Delsarte–Yudin bounds for 128 particles on the sphere S¹² with the Coulomb repulsion 1/r

N = 128 classical particles lie on the unit sphere in ℝ¹³, and r is the chord between two. The energy E sums 1/r over all 8128 pairs, and E₀ is its minimum.

Bounds are rounded outwards (lower ones down, upper ones up). Gaps come from the printed bounds, and shares of the gap are rounded so that they add up.

With t = x·y = 1 − r²/2, a pair has f(t) = 1/(2 − 2t)^(1/2). The zonal polynomials of S¹² are P₁ = t, P₂ = (13t² − 1)/12, P₃ = (5t³ − t)/4, P₄ = (85t⁴ − 30t² + 1)/56, P₅ = (323t⁵ − 170t³ + 15t)/168, … By the addition theorem, each structure factor S_k = 1 + (1/64) Σ_pairs P_k(t) is a sum of squares. For h = Σ c_k P_k,
E = 8192 c₀ − 64 h(1) + Σ_pairs (f − h) + 64 Σ_(k≥1) c_k S_k,
so E₀ ≥ 8192 c₀ − 64 h(1) if h ≤ f and c₁, c₂, … ≥ 0.

Where should h touch f? The uniform moments are ⟨t^j⟩ = 0, 1/13, 0, 1/65, 0, … If S₁ to S_m vanished, a particle's 127 partners would have Σ t^j = 128⟨t^j⟩ − 1 = −1, 115/13, −1, 63/65, −1, … up to j = m. Rule m, the Gauss or Radau quadrature for these sums, puts w partners at each root t of a polynomial. As f's derivatives are nonnegative, its Hermite interpolant there is an h ≤ f. Each has c_k ≥ 0, and proves E₀ ≥ 64 Σ w f. The last column is the rule's own 1 + Σ w P_(m+1)(t), which no real configuration can make negative. All entries are calculated from the unrounded t and w.
m | polynomial | t (w) | f(t) | lower bound | S_(m+1)
1 | 127t + 1 | −0.008 (127) | 0.7043 | 5724 | −9.6
2 | (t + 1)(273t − 17) | −1 (8.39), 0.062 (118.61) | 0.5000, 0.7302 | 5811.5 | −9.2
3 | 247t² + 26t − 17 | −0.320 (52.88), 0.215 (74.12) | 0.6154, 0.7981 | 5868.49 | −0.39
4 | (t + 1)(255t² + 18t − 17) | −1 (0.36), −0.296 (55.98), 0.225 (70.67) | 0.5000, 0.6212, 0.8034 | 5870.08 | 1.1
At m = 5, 60t³ + 195t² + 14t − 13 has a root outside (−1, 1). Rule 4 has S₆ = 2.1, S₇ = 0.43, S₈ = 1.1, S₉ = 0.73, S₁₀ = 1.5, and nothing negative up to k = 18, so by duality those degrees add nothing.

For an explicit h of degree 4, round the nodes to −1, −0.3, −0.3, 0.2, 0.2 (doubled where h is tangent). Calculated unrounded and shown to 6 decimals, f's divided differences are
order 0: 0.5, 0.620174, 0.620174, 0.790569, 0.790569
order 1: 0.171677, 0.238528, 0.340791, 0.494106
order 2: 0.095502, 0.204526, 0.306629
order 3: 0.090853, 0.204205
order 4: 0.09446
h = 0.5 + 0.171677(t + 1) + 0.095502(t + 1)(t + 0.3) + 0.090853(t + 1)(t + 0.3)² + 0.09446(t + 1)(t + 0.3)²(t − 0.2)
= 0.706804 + 0.353984t + 0.275818t² + 0.223097t³ + 0.09446t⁴
= 0.729474 + 0.398604 P₁ + 0.285375 P₂ + 0.178478 P₃ + 0.062232 P₄.
Here f − h = (t + 1)(t + 0.3)²(t − 0.2)² f⁽⁵⁾(ξ)/120 ≥ 0, h(1) = 1.654163 and E₀ ≥ 5869.9.

The best of 228 numerical descents has, numerically, 128 inequivalent sites, with t from −0.613 to 0.391. Its verified energy gives 5870.08 ≤ E₀ ≤ 5872.12. Random positions average 5946.47, so the correlation energy (the amount that the upper bound saves) is 74.35. Relative to the correlation energy, the gap is 199% at degree 1, 82% at 2, 4.9% at 3 and 2.7% at 4.

Of the remaining gap of 2.04, Σ (f − h) supplies 78.4% (all shares are uncertified, and from unrounded values). Here the trial's pairs are assigned to the relaxed optimum's nearest shell in t:
r | partners, relaxed | partners, trial | share of gap
1.245 | 70.7 | 72.33 | 49.5%
1.610 | 56.0 | 54.67 | 28.9%
2.000 | 0.36 | 0 | 0%
The S_k supply 21.6%. Forbidding P_k at degree 4 adds the last column to the relative gap. A 0 means zero within the solvers' tolerance.
k | c_k | relaxed S_k | trial S_k | share of gap | loss
1 | 0.400 | 0 | 2.6×10⁻⁹ | under 0.1% | 1400%
2 | 0.289 | 0 | 6.3×10⁻⁵ | under 0.1% | 195%
3 | 0.185 | 0 | 0.0035 | 2.1% | 79%
4 | 0.0662 | 0 | 0.093 | 19.5% | 2.1%

No slack term can exceed the gap, so a ground state has every r ≥ 0.27 (by interval bounds on the last f − h; the trial's least is 1.103) and S₁ ≤ 2.04/(64c₁) ≤ 0.080, or |Σx| ≤ 3.2.